Classical Heisenberg spins on the ruby lattice, with J₁, J₂, J₃, J₄ and J₆

The infinite ruby lattice has sites (−1,−1), (2,−1), (1,1), (3,1), (−1,2), (1,3), repeated with periods (5,0) and (0,5), with metric R² = x² + xy + y². Each site has a classical unit vector S in three dimensions, and H = Σ J Sᵢ·Sⱼ, counting each pair once, with couplings labelled by symmetry class.

class | R² | example | pairs per site
1 | 3 | (2,−1) to (1,1) | 1
2 | 4 | (1,1) to (3,1) | 1
3 | 7 | (4,−1) to (1,1) | 1
4 | 9 | (−2,1) to (1,1) | 1
6 | 13 | (1,1) to (4,2) | 2

Bound the ground-state energy per site, E₀, for (J₁, J₂, J₃, J₄, J₆) = (20, 7, 10, 2, −6), (−10, −4, −4, 3, 2), (−20, 12, −11, −12, −7) and (3, 1, 1, 1, −1).

Decimal bounds are rounded outwards (lower ones down, upper ones up). Gaps come from the printed bounds.

The Luttinger–Tisza method relaxes |S| = 1 on every site to ⟨|S|²⟩ = 1 on average. The energy is then a quadratic form in Fourier modes, so E₀ ≥ min λ(k), where λ is the lowest eigenvalue of Λ = ½ Σ J e^(ik·r), summed over the separations r from one sublattice to another. Here k·r = ux + vy, and the sublattices are those of (1,1), (1,3), (3,1), (2,−1), (−1,2) and (−1,−1). The nonzero upper entries are
Λ₁₂ = Λ₅₆ = (1/2)J₂ e^(2iv) + (1/2)J₄ e^(−3iv)
Λ₁₃ = Λ₄₆ = (1/2)J₂ e^(2iu) + (1/2)J₄ e^(−3iu)
Λ₁₄ = Λ₃₆ = (1/2)J₁ e^(i(u−2v)) + (1/2)J₆(e^(i(u+3v)) + e^(i(−4u+3v)))
Λ₁₅ = Λ₂₆ = (1/2)J₁ e^(i(−2u+v)) + (1/2)J₆(e^(i(3u+v)) + e^(i(3u−4v)))
Λ₁₆ = (1/2)J₃(e^(i(3u−2v)) + e^(i(−2u+3v)))
Λ₂₃ = Λ₄₅ = (1/2)J₂ e^(i(2u−2v)) + (1/2)J₄ e^(i(−3u+3v))
Λ₂₄ = Λ₃₅ = (1/2)J₁ e^(i(u+v)) + (1/2)J₆(e^(i(u−4v)) + e^(i(−4u+v)))
Λ₂₅ = (1/2)J₃(e^(i(3u−v)) + e^(i(−2u−v)))
Λ₃₄ = (1/2)J₃(e^(i(−u+3v)) + e^(i(−u−2v)))

Symmetric points of the zone, with some exact eigenvalues, are:
k₁ = (0°, 0°): J₂ + J₄ − J₁ − J₃ − 2J₆, (2J₃ − J₁ − J₂ − J₄ − 2J₆)/2 (×2), (J₁ − J₂ − 2J₃ − J₄ + 2J₆)/2 (×2), J₁ + J₂ + J₃ + J₄ + 2J₆
k₂ = (36°, 0°): (J₁ − J₂ − J₄ − 2J₆)/2, (2J₆ − J₁ − J₂ − J₄)/2, and four more
k₃ = (−24°, 24°): (2J₁ − J₂ − J₃ + 2J₄ − 2J₆)/2, (J₃ + 2J₄ + 2J₆ − 2J₁ − J₂)/2, and four more

For (20, 7, 10, 2, −6), in terms of each class's mean C = ⟨Sᵢ·Sⱼ⟩, the energy per site is E = 20C₁ + 7C₂ + 10C₃ + 2C₄ − 12C₆ ≥ −51. A squared sum of the spins a, b, c, … of a cluster is never negative, and averaging it over the cluster's symmetry images constrains these means. Brackets give the classes of its pairs. Elaborate squares can do better than simple ones, but are listed only where they match the best bound from λ.
On the triangle a (−2,1), b (1,1), c (−1,2) [ac, bc in class 1; ab in 4], ⟨|a + b + 2c|²⟩ = 6 + 8C₁ + 2C₄, so L₁ = 3 + 4C₁ + C₄ ≥ 0.
On the 5-site cluster a (2,−1), b (4,−1), c (1,1), d (3,1), e (1,3) [ac, bd in 1; ab, cd, ce, de in 2; ad, bc in 3; ae, be in 6], L₂ = ⟨|2a + 2b + c + d − e|²⟩ = 11 + 8C₁ + 6C₂ + 8C₃ − 8C₆ ≥ 0.
On a (2,−1), b (1,1), c (3,1), d (−1,2), e (1,3) [ab, bd in 1; bc, be, ce in 2; ac, de in 3; ad in 4; ae, cd in 6], L₃ = ⟨|2a + 3b − c + 2d − e|²⟩ = 19 + 24C₁ − 10C₂ − 8C₃ + 8C₄ − 8C₆ ≥ 0. So E + 45/2 = L₁ + (11/8)L₂ + (1/8)L₃ + 2(1 + C₁) ≥ 0.
In floating point, λ = −21/2, −21.4397, −45/2 at the symmetric points. The least found is −45/2, at k₃.
Coplanar spins at azimuth k·r + φ on the site at r (one φ for each sublattice), with k = (48°, −48°), φ = (0°, −144°, 144°, 36°, −36°, 180°), all at polar angle 90° (as whenever none is given), have C = (−1, −1/2, 1/2, 1, 1/2) and E = −45/2. So E₀ = −45/2. Relative to the size of the upper bound, the gaps were 127% (bonds) and 0 (squares). The lower bound used only ⟨|S|²⟩ = 1, so it holds for every mode. The uniform mode has eigenvalue 27, so at magnetization M, E ≥ −45/2 + (99/2)M², and a field h ≥ 99, which adds −hM, saturates the spins.

For (−10, −4, −4, 3, 2), E = −10C₁ − 4C₂ − 4C₃ + 3C₄ + 4C₆ ≥ −25.
On the sites of L₁, L₄ = ⟨|a + b − c|²⟩ = 3 − 4C₁ + 2C₄ ≥ 0.
On a (2,−1), b (1,1), c (3,1), d (1,3) [ab in 1; bc, bd, cd in 2; ac in 3; ad in 6], ⟨|b + c − a − d|²⟩ = 4 − 2C₁ − 2C₂ − 2C₃ + 2C₆, so L₅ = 2 − C₁ − C₂ − C₃ + C₆ ≥ 0. So E + 25/2 = (3/2)L₄ + 4L₅ ≥ 0.
Here λ = −11, −11.8673, −11.0440 at the symmetric points. The least found is −11.8673, at k₂. A grid of N steps along each reciprocal period misses at most B(2π/N)²/8, where B sums bounds on Λ's second derivatives in those phases. With B = 43/5, the grids N = 8, 64, 8192 (refined only where needed, in interval arithmetic) each have the least λ = −11.86726, and so prove E₀ ≥ −12.54, −11.878, −11.8673, in 0.2 s.
Coplanar spins with k = (53.3°, −9.3°), φ = (0°, 5°, −133.9°, −72°, 149°, 154.1°) have C = (0.891812, 0.944041, 0.838909, 0.692992, 0.716957) and E ≤ −11.1031. Noncoplanar spins with k = (44.7°, −13.6°), φ = (180°, −169.8°, 56.4°, 108°, −25.8°, −15.6°) and polar angles (131.4°, 145.5°, 131.4°, 131.4°, 145.5°, 131.4°) have C = (0.87434, 0.93496, 0.86810, 0.64683, 0.72546) and E ≤ −11.1133. Noncoplanar spins, optimized in the 24-site cell with periods (10,0), (0,10) (directions not listed), have C = (0.49806, 0.79796, 0.70010, −0.49806, 0.14995) and E ≤ −11.8672. So −11.8673 ≤ E₀ ≤ −11.8672. The gaps were 111% (bonds), 5.3% (squares) and 0.00084% (Luttinger–Tisza, all from the grid and rounding).

For (−20, 12, −11, −12, −7), E = −20C₁ + 12C₂ − 11C₃ − 12C₄ − 14C₆ ≥ −69.
On (1,1), (4,2), (2,4) [bc in 2; ab, ac in 6], ⟨|b + c − 2a|²⟩ = 6 + 2C₂ − 8C₆, so L₆ = 3 + C₂ − 4C₆ ≥ 0.
On the rectangle a (2,−1), b (4,−1), c (1,1), d (3,1) [ac, bd in 1; ab, cd in 2; ad, bc in 3], ⟨|c + d − a − b|²⟩ = 4 − 4C₁ + 4C₂ − 4C₃, so L₇ = 1 − C₁ + C₂ − C₃ ≥ 0. So E + 45 = L₆ + 11L₇ + 9(1 − C₁) + 12(1 − C₄) + 10(1 − C₆) ≥ 0.
Here λ = −45, −27.8904, −51/2 at the symmetric points. The least found is −45, at k₁.
Collinear spins with k = (0°, 0°), φ = (0°, 0°, 0°, 0°, 0°, 0°) have C = (1, 1, 1, 1, 1) and E = −45. So E₀ = −45. The gaps were 53% (bonds) and 0 (squares).

For (3, 1, 1, 1, −1), E = 3C₁ + C₂ + C₃ + C₄ − 2C₆ ≥ −8.
On (1,1), (3,1), (1,3) [all pairs in class 2], ⟨|a + b + c|²⟩ = 3 + 6C₂, so L₈ = 1 + 2C₂ ≥ 0.
On the sites of L₁, L₉ = ⟨|a + b + c|²⟩ = 3 + 4C₁ + 2C₄ ≥ 0.
On the sites of L₃, ⟨|3a + 2b − c + 3d − e|²⟩ = 24 + 24C₁ − 6C₂ − 12C₃ + 18C₄ − 12C₆, so L₁₀ = 4 + 4C₁ − C₂ − 2C₃ + 3C₄ − 2C₆ ≥ 0. So E + 7/2 = (3/16)L₂ + (1/16)L₈ + (1/8)L₉ + (1/4)L₁₀ ≥ 0.
Here λ = −3/2, −7/2, −3 at the symmetric points. The least found is −7/2, at k₂.
Coplanar spins with k = (105.3°, 52.7°), φ = (0°, 109.8°, −140.4°, 180°, −70.2°, 39.6°) have C = (−0.7781, −0.4325, 0.2510, 0.4082, 0.4702) and E ≤ −3.0480. Noncoplanar spins, optimized in the 24-site cell with periods (10,0), (0,10) (directions not listed), have C = (−1/2, −1/2, 0, −1/2, 1/2) and E = −7/2. So E₀ = −7/2. The gaps were 129% (bonds) and 0 (squares).